Six-state clock model on the triangular lattice, with J₁, J₂ and J₃

The infinite triangular lattice consists of the integer points (x, y), with metric R² = x² + xy + y². Each site has an angle φ that is a multiple of 60°, and H = Σ 2J cos(φᵢ − φⱼ), counting each pair once, with couplings labelled by symmetry class.

class | R² | example | pairs per site
1 | 1 | (0,0) to (1,0) | 3
2 | 3 | (0,0) to (1,1) | 3
3 | 4 | (0,0) to (2,0) | 3

Bound the ground-state energy per site, E₀, for (J₁, J₂, J₃) = (−10, −11, 10), (4, 1, −1), (−3, 1, 3) and (1, −1, 1).

With spatial averages C = ⟨2cos(φᵢ − φⱼ)⟩, the energy per site is E = 3J₁C₁ + 3J₂C₂ + 3J₃C₃. An inequality that holds in every state of a small cluster can be averaged over all the cluster's symmetry images. That makes it a linear constraint on these moments in any configuration, periodic or not. Below, a, b, c, … are the values on a cluster's sites, in order, and brackets give the classes of their pairs. Each step adds a constraint that the last optimum violates, and minimizes E again. The steps were picked from a wider search, with the final certificate known.

For (−10, −11, 10), E = −30C₁ − 33C₂ + 30C₃. Term by term, E ≥ −186 at the moments (C₁, C₂, C₃) = (2, 2, −2).
On the right triangle a (0,0), b (2,0), c (0,1) [ac in class 1; bc in 2; ab in 3], with [ab] for 2cos(a − b), [ab] − [ac] − 2[bc] ≥ −4 in all 6³ states, so L₁ = 4 − C₁ − 2C₂ + C₃ ≥ 0. It was −4 at the last optimum; now linear programming gives E ≥ −120 at (2, 0, −2).
On the straight row a (0,0), b (1,0), c (2,0) [ab, bc in 1; ac in 3], −3[ab] + 2[ac] − 3[bc] ≥ −8 in all 6³ states, so L₂ = 4 − 3C₁ + C₃ ≥ 0. It was −4; now E ≥ −102 at (2/3, 2/3, −2).
On (0,0), (2,0), (0,2) [all pairs in class 3], [ab] + [ac] + [bc] ≥ −3 in all 6³ states, so L₃ = 1 + C₃ ≥ 0. It was −1; now E ≥ −93 at (1, 1, −1).
On the rectangle a (0,−1), b (−1,0), c (1,0), d (0,1) [ab, cd in 1; ac, bd in 2; ad, bc in 3], −3[ab] − 2[ac] + 3[ad] + 3[bc] − 4[bd] − 3[cd] ≥ −12 in all 6⁴ states, so L₄ = 2 − C₁ − C₂ + C₃ ≥ 0. It was −1; now E ≥ −66 at (2, 2, 2).
The certificate is E + 66 = 30L₄ + 3(2 − C₂), in which no term is negative. From above, a search of periodic cells suggests φ = 0° everywhere. Per cell 2cos(φᵢ − φⱼ) sums to 6 over 3, 6 over 3 and 6 over 3 pairs, which matches the optimum, so E₀ = −66.
Relative to the ordering energy (a uniformly random configuration’s energy minus this one’s), 66, the gap went 182%, 82%, 55%, 41%, 0, and dropping one constraint reopens it to 41% (L₄). For general couplings the multipliers are 3J₃ on L₄, −3J₁ − 3J₃ on (2 − C₁) and −3J₂ − 3J₃ on (2 − C₂). Varying J₂ alone, the proof holds for J₂ ≤ −10.

For (4, 1, −1), E = 12C₁ + 3C₂ − 3C₃. With L₁ to L₄, E ≥ −36 at (−2, −2, 2).
On (0,0), (1,0), (0,1) [all pairs in class 1], [ab] + [ac] + [bc] ≥ −3 in all 6³ states, so L₅ = 1 + C₁ ≥ 0. It was −1; now E ≥ −24 at (−1, −2, 2).
On (2,0), (0,1), (1,2) [all pairs in class 2], [ab] + [ac] + [bc] ≥ −3 in all 6³ states, so L₆ = 1 + C₂ ≥ 0. It was −1; now E ≥ −21 at (−1, −1, 2).
On the rhombus a (0,0), b (1,0), c (0,1), d (1,1) [ab, ac, bc, bd, cd in 1; ad in 2], 3[ab] + 3[ac] + 2[ad] + 4[bc] + 3[bd] + 3[cd] ≥ −12 in all 6⁴ states, so L₇ = 6 + 8C₁ + C₂ ≥ 0. It was −3; now E ≥ −33/2 at (−5/8, −1, 2).
On the sites of L₁, −2[ab] − [ac] + [bc] ≥ −4 in all 6³ states, so L₈ = 4 − C₁ + C₂ − 2C₃ ≥ 0. It was −3/8; now E ≥ −16 at (−2/3, −2/3, 2).
The certificate is E + 16 = (5/3)L₇ + (4/3)L₈ + (1/3)(2 − C₃). Take φ = 300° where y ≡ 0 mod 2; otherwise φ = 120° (2-site cell). Per cell 2cos(φᵢ − φⱼ) sums to −4 over 6, −4 over 6 and 12 over 6 pairs, which matches the optimum, so E₀ = −16.
Relative to the ordering energy, 16, the gap went 125%, 50%, 31%, 3.1%, 0, and dropping one constraint reopens it to 31% (L₇) or 3.1% (L₈). The simpler choice of φ = 0° everywhere has moments (2, 2, 2), so the certificate's nonzero term is L₇ = 24, and it lies (5/3)·24 = 40 above the lower bound.

For (−3, 1, 3), E = −9C₁ + 3C₂ + 9C₃. With L₁ to L₈, E ≥ −21 at (1, −1, −1).
On a (0,0), b (1,0), c (2,0), d (0,2) [ab, bc in 1; bd in 2; ac, ad, cd in 3], −2[ab] + 2[ac] + [ad] − 2[bc] − [bd] + [cd] ≥ −6 in all 6⁴ states, so L₉ = 6 − 4C₁ − C₂ + 4C₃ ≥ 0. It was −1; now E ≥ −75/4 at (9/8, −1, −5/8).
On the centred hexagon a (1,0), b (2,0), c (0,1), d (1,1), e (2,1), f (0,2), g (1,2), add these lines, whose means follow the arrows:
  2([ab] + [ac] + [be] + [cf] + [eg] + [fg]) − 5([ad] + [bd] + [cd] + [de] + [df] + [dg]) → −18C₁
  2([ae] + [af] + [bc] + [bg] + [cg] + [ef]) → 12C₂
  2([ag] + [bf] + [ce]) → 6C₃
Over 6⁷ states the least sum is −24, so L₁₀ = 4 − 3C₁ + 2C₂ + C₃ ≥ 0. It was −2; now E ≥ −180/11 at (7/11, −6/11, −1).
On the sites of L₉, −[ab] + 2[ac] + 2[ad] − [bc] − [bd] + 2[cd] ≥ −6 in all 6⁴ states, so L₁₁ = 6 − 2C₁ − C₂ + 6C₃ ≥ 0. It was −8/11; now E ≥ −78/5 at (4/5, −2/5, −4/5).
The certificate is E + 78/5 = (3/20)L₉ + (21/10)L₁₀ + (21/20)L₁₁. Take φ = 300° where 2x − y ≡ 0, 1 mod 12; φ = 240° for 2, 3; φ = 180° for 4, 5; φ = 120° for 6, 7; φ = 60° for 8, 9; otherwise φ = 0° (12-site cell). Per cell 2cos(φᵢ − φⱼ) sums to 30 over 36, −12 over 36 and −24 over 36 pairs, and the moments are (5/6, −1/3, −2/3), so −78/5 ≤ E₀ ≤ −29/2. The gap, (3/20)·(1/3) + (21/10)·(1/6) + (21/20)·(2/3) = 11/10, comes from L₉ = 1/3, L₁₀ = 1/6 and L₁₁ = 2/3. The search did not close it.
Relative to the ordering energy, 29/2, the gap went 45%, 29%, 13%, 7.6%, and dropping one constraint widens it to 8.6% (L₉), 29% (L₁₀) or 13% (L₁₁). The simpler choice of φ = 240° where y ≡ 0 mod 4; φ = 180° for 1; φ = 60° for 2; otherwise φ = 0° (4-site cell) has moments (2/3, −2/3, −2/3), so the certificate's nonzero terms are L₉ = 4/3 and L₁₁ = 4/3, and it lies (3/20)·(4/3) + (21/20)·(4/3) = 8/5 above the lower bound.

For (1, −1, 1), E = 3C₁ − 3C₂ + 3C₃. With L₁ to L₁₁, E ≥ −12 at (−1, 2, −1).
The certificate is E + 12 = 3L₃ + 3L₅ + 3(2 − C₂). Take φ = 240° where x − y ≡ 0 mod 3; φ = 120° for 1; otherwise φ = 0° (3-site √3×√3 cell). Per cell 2cos(φᵢ − φⱼ) sums to −9 over 9, 18 over 9 and −9 over 9 pairs, which matches the optimum, so E₀ = −12.
For general couplings the multipliers are 3J₃ on L₃, 3J₁ on L₅ and −3J₂ on (2 − C₂). Varying J₂ alone, the proof holds for J₂ ≤ 0.

The searches whose results were kept took 0.3 s.